A correlation in the repulsive lattice gas on the Shastry–Sutherland lattice

The infinite Shastry–Sutherland lattice has sites A, B, C and D in each cell (x,y). The bonds are A–B, A–B(−1,0), A–C, A–C(0,−1), A–D(−1,−1), B–C, B–D, B–D(0,−1), C–D, C–D(−1,0) and their translates, where a bare letter means cell 0. Each site holds n = 0 or 1 particles. The Boltzmann weight has a factor (1/3)^(nᵢnⱼ) for each bond and 2^nᵢ for each site. Bound ⟨nᵢnⱼ⟩ on sites C and D, averaged over the lattice's symmetries, in any periodic Gibbs state.

Bounds are rounded outwards (lower ones down, upper ones up), and the gaps between them come from the printed numbers.

Averaging over lattice symmetries keeps a state Gibbs. In a Gibbs state any finite set of free sites has Boltzmann probabilities given its boundary (the Dobrushin–Lanford–Ruelle equations), but the boundary's distribution is unknown. So any quantity's average lies between its least and greatest conditional mean, and terms that average to zero by symmetry may be added to it first. The tables give these conditional means, with one boundary state for each distinct row of means, and in each ⟨X⟩ is the wanted average.

Let site 0 = A be free, with the boundary 1 = B, 2 = B(−1,0), 3 = C, 4 = C(0,−1), 5 = D(−1,−1). Take X = (n₀n₁ + n₀n₃)/2, Y = (n₀n₂ + n₀n₄)/2, V = n₀ and W = n₅. By symmetry ⟨X⟩ = ⟨Y⟩ and ⟨V⟩ = ⟨W⟩.
boundary | odds 0:1 | X | Y | V | W | X − (1/2)(X − Y) − (1/22)(V − W)
00000 | 1:2 | 0 | 0 | 2/3 | 0 | −0.030
00001 | 3:2 | 0 | 0 | 2/5 | 1 | 0.027
00010 | 3:2 | 0 | 1/5 | 2/5 | 0 | 0.082
00011 | 9:2 | 0 | 1/11 | 2/11 | 1 | 10/121
00100 | 3:2 | 1/5 | 0 | 2/5 | 0 | 0.082
00101 | 9:2 | 1/11 | 0 | 2/11 | 1 | 10/121
00110 | 9:2 | 1/11 | 1/11 | 2/11 | 0 | 10/121
00111 | 27:2 | 1/29 | 1/29 | 2/29 | 1 | 0.077
01010 | 9:2 | 0 | 2/11 | 2/11 | 0 | 10/121
01011 | 27:2 | 0 | 2/29 | 2/29 | 1 | 0.077
01110 | 27:2 | 1/29 | 2/29 | 2/29 | 0 | 0.049
01111 | 81:2 | 1/83 | 2/83 | 2/83 | 1 | 0.062
10100 | 9:2 | 2/11 | 0 | 2/11 | 0 | 10/121
10101 | 27:2 | 2/29 | 0 | 2/29 | 1 | 0.077
10110 | 27:2 | 2/29 | 1/29 | 2/29 | 0 | 0.049
10111 | 81:2 | 2/83 | 1/83 | 2/83 | 1 | 0.062
11110 | 81:2 | 2/83 | 2/83 | 2/83 | 0 | 0.023
11111 | 243:2 | 2/245 | 2/245 | 2/245 | 1 | 0.053
X is least at 00000, 00001 and four other rows, so ⟨X⟩ ≥ 0. X − (1/2)(X − Y) − (1/22)(V − W) is greatest at 00011, 00101 and three other rows, so ⟨X⟩ ≤ 10/121.

Let sites 0 = D(−1,−1) and 1 = A be free, with the boundary 2 = B(−1,−1), 3 = B(−1,0), 4 = C(−1,−1), 5 = C(0,−1), 6 = B, 7 = C. Take X = (n₀n₂ + n₀n₄ + n₁n₆ + n₁n₇)/4, Y = (n₀n₃ + n₀n₅ + n₁n₃ + n₁n₅)/4, V = (n₀ + n₁)/2 and W = (n₂ + n₃ + n₄ + n₅ + n₆ + n₇)/6. By symmetry ⟨X⟩ = ⟨Y⟩ and ⟨V⟩ = ⟨W⟩.
boundary | odds 00:01:10:11 | X | Y | V | W | X − (2/27)(X − Y) + (1/62)(V − W) | X − (1/2)(X − Y)
000000 | 3:6:6:4 | 0 | 0 | 10/19 | 0 | 0.008 | 0
000001 | 9:6:18:4 | 5/74 | 0 | 16/37 | 1/6 | 0.067 | 0.034
000011 | 27:6:54:4 | 5/91 | 0 | 34/91 | 1/3 | 0.052 | 0.027
000100 | 27:18:18:4 | 0 | 11/67 | 22/67 | 1/6 | 0.015 | 11/134
000101 | 81:18:54:4 | 11/314 | 20/157 | 40/157 | 1/3 | 0.041 | 0.081
000111 | 243:18:162:4 | 11/427 | 47/427 | 94/427 | 1/2 | 0.027 | 0.068
001001 | 27:18:18:4 | 11/67 | 0 | 22/67 | 1/3 | 0.152 | 11/134
001011 | 81:18:54:4 | 51/314 | 0 | 40/157 | 1/2 | 0.146 | 0.081
001101 | 243:54:54:4 | 29/355 | 29/355 | 58/355 | 1/2 | 0.076 | 0.082
001111 | 729:54:162:4 | 0.074 | 56/949 | 112/949 | 2/3 | 0.064 | 0.067
010100 | 243:54:54:4 | 0 | 58/355 | 58/355 | 1/3 | 0.009 | 0.082
010101 | 729:54:162:4 | 29/1898 | 112/949 | 112/949 | 1/2 | 0.017 | 0.067
010111 | 2187:54:486:4 | 29/2731 | 0.100 | 0.100 | 2/3 | 0.008 | 0.055
011101 | 2187:162:162:4 | 83/2515 | 0.066 | 0.066 | 2/3 | 0.026 | 0.050
011111 | 6561:162:486:4 | 0.028 | 0.045 | 0.045 | 5/6 | 0.017 | 0.037
101011 | 243:54:54:4 | 58/355 | 0 | 58/355 | 2/3 | 0.143 | 0.082
101111 | 2187:162:162:4 | 0.066 | 83/2515 | 0.066 | 5/6 | 0.051 | 0.050
111111 | 19683:486:486:4 | 0.02372 | 0.02372 | 0.02372 | 1 | 0.00797 | 0.024
X − (2/27)(X − Y) + (1/62)(V − W) is least at 111111, so ⟨X⟩ ≥ 0.0079. X − (1/2)(X − Y) is greatest at 000100 and 001001, so ⟨X⟩ ≤ 11/134.

Using every such identity gives a linear program for the boundary states' probabilities. Each row below adds one set of free sites, which replaces any that it contains. Gaps are relative to |⟨nᵢnⱼ⟩|, which is 0.0566 at the last row's midpoint.
region added | unknowns | ⟨nᵢnⱼ⟩ ≥ | ⟨nᵢnⱼ⟩ ≤ | gap | time
each single site | 20 | 0.037 | 0.081 | 78% | <0.01 s
D(−1,−1), A | 24 | 0.037 | 0.075 | 67% | <0.01 s
B(−1,0), A | 152 | 0.050 | 0.063 | 23% | 0.04 s
D(−1,−1), B(−1,0), A | 144 | 0.0531 | 0.0618 | 15% | 0.02 s
B(−1,0), A, C | 400 | 0.0536 | 0.0589 | 9.4% | 0.2 s
B(−1,0), D(−1,0), A, C | 214 | 0.0536 | 0.0589 | 9.4% | 0.05 s
B(−1,0), D(−1,0), A, C, A(0,1) | 512 | 0.0550 | 0.0578 | 4.9% | 0.5 s
D(−1,−1), B(−1,0), D(−1,0), A, C, A(0,1) | 528 | 0.0558 | 0.0572 | 2.5% | 0.4 s
B(−1,0), D(−1,0), A, C, D, A(0,1), B(0,1) | 1,072 | 0.05606 | 0.05705 | 1.7% | 4 s
B(−1,0), D(−1,0), A, B, C, D, A(0,1), B(0,1) | 1,584 | 0.05612 | 0.05699 | 1.5% | 17 s

In row 7, the range is [0.0049, 0.1756] from one region and its own symmetries alone, [0.0437, 0.0814] with identities between single sites and [0.0542, 0.0585] with those between pairs. The largest shifts, in total variation, that each neighbour alone can cause in a site's distribution sum to as much as 5×4/15 ≈ 1.33, so Dobrushin's criterion does not apply. With the weight (1/3)^(nᵢnⱼ) changed to w^(nᵢnⱼ), row 7 gives [0.0151, 0.0177] at w = 1/8, [0.0273, 0.0302] at w = 1/5, [0.1042, 0.1062] at w = 1/2 and [0.1781, 0.1791] at w = 2/3.